The third electron miniband of a nonpolar ZnO/MgZnO superlattice with six layers in 10.9 nm

At zero in-plane momentum, an electron's envelope u(z) has H = −(d/dz) p (d/dz) + V, with p = (38.1/m) meV nm² for a relative mass m. These model layers repeat without end:

layer | material | d (nm) | V (meV) | m
1 | Mg0.3Zn0.7O | 1.2 | 420 | 0.3
2 | ZnO | 3 | 0 | 0.24
3 | Mg0.3Zn0.7O | 1.2 | 420 | 0.3
4 | ZnO | 2 | 0 | 0.24
5 | Mg0.3Zn0.7O | 0.5 | 420 | 0.3
6 | ZnO | 3 | 0 | 0.24

Enclose miniband 3 for all Bloch vectors, in meV.

All bounds are rounded outwards (lower ones down, upper ones up). Widths, gaps and percentages come from the printed bounds.

A free (Neumann) cut lets u jump, so it can only lower the levels. A hard (Dirichlet) one forces u = 0, and can only raise them. Neither leaves any dependence on the Bloch vector. Cutting all six interfaces leaves boxes with levels V + p(jπ/d)², from j = 0 if free and j = 1 if hard. Here p ≈ 127.0, 158.75, 127.0, 158.75, 127.0, 158.75 and pπ²/d² ≈ 870.4, 174.1, 870.4, 391.7, 5014, 174.1. Rounded outwards, the free levels start 0, 0, 0, 174 and the hard ones 175, 175, 392, 697.

Cutting through the middles of layers 1, 3 and 5 leaves three wells.

between layers | lowest free levels ≥ | lowest hard levels ≤
1 and 3 | 69.3, 266.7 | 93.6, 375.2
3 and 5 | 88.8, 404.5 | 194.8, 782.2
5 and 1 | 56.3, 249.8 | 106.4, 426.7

Sorted, these put miniband 3 in [88.8, 194.8] and miniband 4 above 249.8, which proves a gap between them.

Each level is certified by a count. A layer's solution with end values u and w gives ⟨H − E⟩ = a(u² + w²) − 2buw, where q = √(|E − V|/p), a = pq cot qd and b = pq/sin qd (hyperbolic if E < V). Adding these forms gives an exact Schur complement, a cyclic matrix in which neighbouring interfaces couple by −b (the last by +b if u is antiperiodic). So the levels below E number Σ ⌊qd/π⌋, over layers with E > V, plus that matrix's negative pivots (Wittrick–Williams).

By Floquet theory the bottom of miniband 3 is the third periodic level. At E = 139, with p and q unrounded in the later columns:

layer | E − V | q | qd | a | b
1 | −281 | 1.4875 | 1.785 | 199.86 | 65.24
2 | 139 | 0.9357 | 2.807 | −427.53 | 452.60
3 | −281 | 1.4875 | 1.785 | 199.86 | 65.24
4 | 139 | 0.9357 | 1.871 | −46.06 | 155.52
5 | −281 | 1.4875 | 0.744 | 299.19 | 232.01
6 | 139 | 0.9357 | 2.807 | −427.53 | 452.60

From the interface before layer 1, the diagonal is −227.67, −227.67, −227.67, 153.80, 253.13, −128.34 and the corner entry −452.60. These rounded entries have pivots −228, −209, 753, 148, 89.9, 4.8, of the same signs as the exact ones, so the count is 0 + 2 = 2 and the bottom is above 139.

The top of miniband 3 is the third antiperiodic level. At E = 143.6:

layer | E − V | q | qd | a | b
1 | −276.4 | 1.4753 | 1.770 | 198.55 | 65.71
2 | 143.6 | 0.9511 | 2.853 | −509.06 | 530.98
3 | −276.4 | 1.4753 | 1.770 | 198.55 | 65.71
4 | 143.6 | 0.9511 | 1.902 | −51.95 | 159.67
5 | −276.4 | 1.4753 | 0.738 | 298.48 | 232.35
6 | 143.6 | 0.9511 | 2.853 | −509.06 | 530.98

From the interface before layer 1, the diagonal is −310.51, −310.51, −310.51, 146.60, 246.53, −210.58 and the corner entry 530.98. These rounded entries have pivots −311, −297, 640, 140, 64.2, −4.8, of the same signs as the exact ones, so the count is 0 + 3 = 3 and the top is below 143.6.

Bisecting on the same count gives the levels for each choice of cut:

cut at | bottom ≥ | top ≤ | excess over the last row's width | time
every interface | 0 | 392 | 8689% | –
every barrier | 88.8 | 194.8 | 2277% | 0.4 s
middle of layer 1 only | 137.75 | 144.74 | 57% | 87 ms on average
middle of layer 2 only | 84 | 280 | 4295% | –
middle of layer 3 only | 129.8 | 152.4 | 407% | –
middle of layer 4 only | 135 | 279 | 3129% | –
middle of layer 5 only | 100.4 | 172.9 | 1526% | –
middle of layer 6 only | 89 | 277 | 4115% | –
no cut | 139.08 | 143.54 | – | 63 ms

The free cut in layer 5 loses about 39 at the bottom. Adding γu² just after it and subtracting γu² just before it changes nothing in the uncut crystal, but makes the bound 127.66 at γ = −130, 139.06 at γ = −260 and 116.25 at γ = −510 meV nm. These γ are chosen from the uncut crystal's edge state, as about half, once and twice its p(du/dz)/u ≈ −257 there.

With no cut, the bottom is also at most 139.09 and the top at least 143.53, so the width lies in [4.44, 4.46]. Miniband 2 ends in [84.45, 84.46], so the gap below lies in [54.62, 54.64]. Miniband 4 starts in [280.98, 280.99], so the gap above lies in [137.44, 137.46].